Is Seidl's plan optimal for three electrons with a softened Coulomb repulsion?

On a continuous line, the unit cells from x = 0 to 7 have constant densities ρ = A 0.6, B 0.9, C 0.5, D 0.4, E 0.3, F 0.2, G 0.1. Pairs at distance d repel with w = 1/√(d² + 6.25). V is the least mean repulsion of any plan, a joint distribution of the 3 positions with density ρ.

Bounds on V are rounded outwards (lower ones down, upper ones up), and percentages come from the printed numbers. Numbers after “at least” are rounded down, and those after “within” up, as is the constant κ.

With ∫xρ = 7.4 and ∫x²ρ = 26.80, the mean d² of a pair is at most (26.80 − 54.76/3) ≈ 8.55, which would need a fixed centre of mass. As w is falling and convex in d², V ≥ 0.779.

The running totals of ρ are 0.6, 1.5, 2, 2.4, 2.7, 2.9, 3. Seidl's plan puts particles where they reach t, t + 1 and t + 2, for t uniform in (0, 1), moving linearly through
t | positions | repulsion, at the unrounded positions
0 | 0, 1.44, 3 | 0.942
0.4 | 0.67, 1.89, 4 | 0.905
0.5 | 0.83, 2, 4.33 | 0.887
0.6 | 1, 2.2, 4.67 | 0.871
0.7 | 1.11, 2.4, 5 | 0.849
0.9 | 1.33, 2.8, 6 | 0.780
1 | 1.44, 3, 7 | 0.716
Integrating over t gives V ≤ 0.8702901. The plan would be optimal if w were convex in d, but w is concave below d ≈ 1.77. The tangent at d = 3.19 stays under w down to 0, and using it on that stretch makes w convex and gives V ≥ 0.8472508. The two differ because neighbours come within 1.17.

A plan on cell centres becomes a continuous one, with the same distances, when all particles slide together across their cells. This one gives V ≤ 0.8746:
probability | cells | d | repulsion, rounded
0.1 | ABD | 1, 3, 2 | 0.3714 + 0.2561 + 0.3123 = 0.9398
0.3 | ACD | 2, 3, 1 | 0.3123 + 0.2561 + 0.3714 = 0.9398
0.1 | ACF | 2, 5, 3 | 0.3123 + 0.1789 + 0.2561 = 0.7473
0.1 | ACG | 2, 6, 4 | 0.3123 + 0.1538 + 0.2120 = 0.6781
0.3 | BBE | 0, 3, 3 | 0.4000 + 0.2561 + 0.2561 = 0.9122
0.1 | BBF | 0, 4, 4 | 0.4000 + 0.2120 + 0.2120 = 0.8240

For a lower bound, take any plan and round each coordinate up or down at random, independently and without bias, to a mesh of spacing h. That adds a variance of h²/6 on average, so if w″ ≤ κ the repulsion rises by at most κh²/6 for each pair, or κh²/2 in all. Here w″ peaks at d² = 9.375, and κ = 0.013 suffices. Whatever the plan, each cell's weight goes equally to its ends, giving node occupations m. So for any potential u on the nodes, the rounded plan costs at least the mesh bound, Σmu + min(repulsion − Σu), minimized over all their configurations. For h = 1, with an optimal u rounded:
x = 0, 1, 2, 3, 4, 5, 6, 7: m = 0.3, 0.75, 0.7, 0.45, 0.35, 0.25, 0.15, 0.05; u = 0.2322, 0.3353, 0.363, 0.3371, 0.2357, 0.1353, 0.0582, 0
Rounded down, Σmu is 0.85198 and the minimum is 0.00574, with particles at 0, 3 and 3.

Finer meshes, with upper bounds from sliding plans across cells of side h (the best of which stands for V in gap/V), give
h | nodes | mesh bound | κh²/2, rounded up | V ≥ | V ≤ | gap/V | time
1 | 8 | 0.8577 | 0.0065 | 0.8512 | 0.8746 | 2.7% | 0.01 s
1/2 | 15 | 0.8640 | 0.0017 | 0.8623 | 0.8687 | 0.74% | <0.01 s
1/4 | 29 | 0.86582 | 0.00041 | 0.86541 | 0.86675 | 0.15% | 0.01 s
1/8 | 57 | 0.86614 | 0.00011 | 0.86603 | 0.86639 | 0.042% | 0.04 s
1/16 | 113 | 0.866221 | 0.000026 | 0.866195 | 0.866286 | 0.011% | 0.2 s
1/32 | 225 | 0.8662450 | 0.0000064 | 0.8662386 | 0.8662596 | 0.0024% | 0.9 s

In the finest mesh plan, particles can coincide, and the centre of mass has variance 0.23, against 0.40 in Seidl's. A particle's mean distance to its nearest neighbour, by its cell, is (uncertified)
cell | A | B | C | D | E | F | G
Seidl's plan | 1.29 | 1.34 | 1.34 | 1.83 | 2.39 | 2.90 | 3.60
mesh plan | 1.73 | 0.73 | 1.19 | 1.25 | 2.88 | 3.22 | 3.83

The best of these bounds are 0.8662386 ≤ V ≤ 0.8662596, so Seidl's plan is too high by at least 0.46%. Changing the range in w = 1/√(d² + s), and taking the better of the mesh h = 1/16 and the bounds from Seidl's plan:
s | V ≥ | V ≤ | Seidl's plan | which is
1 | 1.27082 | 1.27104 | 1.27104 | within 0.018%, but not proved optimal
2.25 | 1.117078 | 1.117304 | 1.117589 | too high by at least 0.025%
16 | 0.62965 | 0.62970 | 0.63548 | too high by at least 0.91%
56.25 | 0.375365 | 0.375374 | 0.377481 | too high by at least 0.56%